The best order of 6 unequal ions in a linear harmonic trap

6 classical particles move on the x axis: 2 of kind A (charge q = 1, trap energy 2x²), 2 of kind B (charge q = 3, trap energy x²) and 2 of kind C (charge q = 4, trap energy 1.5x²). A pair at distance r adds qq′/r. Find the order in the ground state, and enclose its energy E₀.

Bounds, including the cost of other orders, are rounded outwards (lower ones down, upper ones up), and the closest rival's energy down and its slack up. Percentages come from the printed bounds.

Clusters first. Write each trap energy as kx²/2. The k total 18, so Lagrange's identity bounds the trap energy below by Σ_pairs kk′r²/36, and each pair can be minimized alone.
pair | number | energy | best r | minimum
AA | 1 | (4/9)r² + 1/r | 1.04 | 1.4422
AB | 4 | (2/9)r² + 3/r | 1.89 | 2.3811
AC | 4 | (1/3)r² + 4/r | 1.817 | 3.3019
BB | 1 | (1/9)r² + 9/r | 3.434 | 3.9311
BC | 4 | (1/6)r² + 12/r | 3.302 | 5.4514
CC | 1 | (1/4)r² + 16/r | 3.175 | 7.5595
So E₀ ≥ 57.47. The sum of a triple's three such pair energies has the minimum (certified as below) AAB 6.496 (×2), AAC 8.453 (×2), BAB 8.713 (×2), BAC 11.171 (×8), CAC 14.228 (×2), BCB 16.216 (×2), BCC 20.365 (×2). Each pair lies in 4 triples, and dividing the total by 4 gives E₀ ≥ 59.57. The 15 clusters of 4, divided by 6, give 63.65. The 6 clusters of 5, divided by 4, give 67.33.

In a fixed order each pair energy is convex in x′ − x, so it lies above its tangent at trial positions, a constant force qq′/r². The particles then decouple. With G the net force on one from the others, minimizing kx²/2 − Gx gives E ≥ E_trial − Σ (kx − G)²/(2k) for that whole order. Take BCAACB at −3, −1.3, −0.3, 0.3, 1.3, 3. For each later particle, a row gives the distance, the pair energy and the force on that particle.
B₁ | 1.7, 7.0588, 4.152 | 2.7, 1.1111, 0.412 | 3.3, 0.9091, 0.275 | 4.3, 2.7907, 0.649 | 6, 1.5, 0.25
C₂ | 1, 4, 4 | 1.6, 2.5, 1.563 | 2.6, 6.1538, 2.367 | 4.3, 2.7907, 0.649
A₃ | 0.6, 1.6667, 2.778 | 1.6, 2.5, 1.563 | 3.3, 0.9091, 0.275
A₄ | 1, 4, 4 | 2.7, 1.1111, 0.412
C₅ | 1.7, 7.0588, 4.152
particle | G | kx | slack
B₁ | −5.738 | −6 | 0.0172
C₂ | −4.427 | −3.9 | 0.0463
A₃ | −0.204 | −1.2 | 0.124
A₄ | 0.204 | 1.2 | 0.124
C₅ | 4.427 | 3.9 | 0.0463
B₆ | 5.738 | 6 | 0.0172
The rows' pair energies sum to 13.3697 + 15.4445 + 5.0758 + 5.1111 + 7.0588, and the trap adds 23.4300. The minimum for BCAACB is therefore in [69.11, 69.49].

trial for BCAACB | lower | upper | gap/E₀
equal spacing 1.2 from −3, matched to the equilibrium | 39 | 76 | 53%
equilibrium rounded to 0.1 | 69.11 | 69.49 | 0.55%
equilibrium rounded to 0.01 | 69.4462 | 69.4506 | 0.0063%
equilibrium rounded to 0.001 | 69.449958 | 69.450019 | 8.8×10⁻⁵%
Measured from the final upper bound, the cluster bounds leave 17%, 14%, 8.4% and 3.1%.

The closest rival, BCAABC, taken at −3, −1.3, −0.3, 0.2, 1.1, 2.6, has the unbalanced forces 0.225, −0.861, −0.395, 0.873, 0.32, 0.138, so it can't go below its energy less its slack, 70.881 − 0.280 = 70.601. Certifying all 48 orders (up to reflection) at their equilibria, in interval arithmetic, took 0.07 s. The table has the lowest 14 and the highest two.
rank | order | spacings | E, at least
1 | BCAACB | 1.66, 1.04, 0.55, 1.04, 1.66 | 69.450011
2 | BCAABC | 1.66, 1.03, 0.54, 0.90, 1.50 | 70.84
3 | BBAACC | 1.49, 0.99, 0.54, 0.96, 1.65 | 70.91
4 | CBAABC | 1.49, 0.90, 0.53, 0.90, 1.49 | 72.24
5 | BBCAAC | 1.44, 1.37, 0.87, 0.54, 1.32 | 72.86
6 | BACACB | 1.37, 0.82, 0.90, 1.07, 1.64 | 73.02
7 | BBACAC | 1.47, 1.01, 0.87, 0.84, 1.33 | 73.14
8 | BCABAC | 1.64, 1.05, 0.79, 0.74, 1.30 | 73.36
9 | BCBAAC | 1.60, 1.31, 0.76, 0.53, 1.31 | 73.60
10 | BAACCB | 1.36, 0.54, 0.83, 1.45, 1.61 | 73.92
11 | BACABC | 1.36, 0.82, 0.89, 0.93, 1.48 | 74.47
12 | BABACC | 1.33, 0.71, 0.81, 0.98, 1.63 | 74.71
13 | CABABC | 1.30, 0.73, 0.78, 0.91, 1.47 | 74.81
14 | CAABBC | 1.30, 0.53, 0.75, 1.17, 1.44 | 75.13
47 | ABCBCA | 0.62, 1.17, 1.17, 1.16, 0.71 | 95.30
48 | ACBBCA | 0.71, 1.16, 1.05, 1.16, 0.71 | 95.58
The first equilibrium's energy is at most 69.450012. So 69.450011 ≤ E₀ ≤ 69.450012, and the ground state is BCAACB. Any inequivalent order costs at least 1.3 more, about 1.9% of E₀.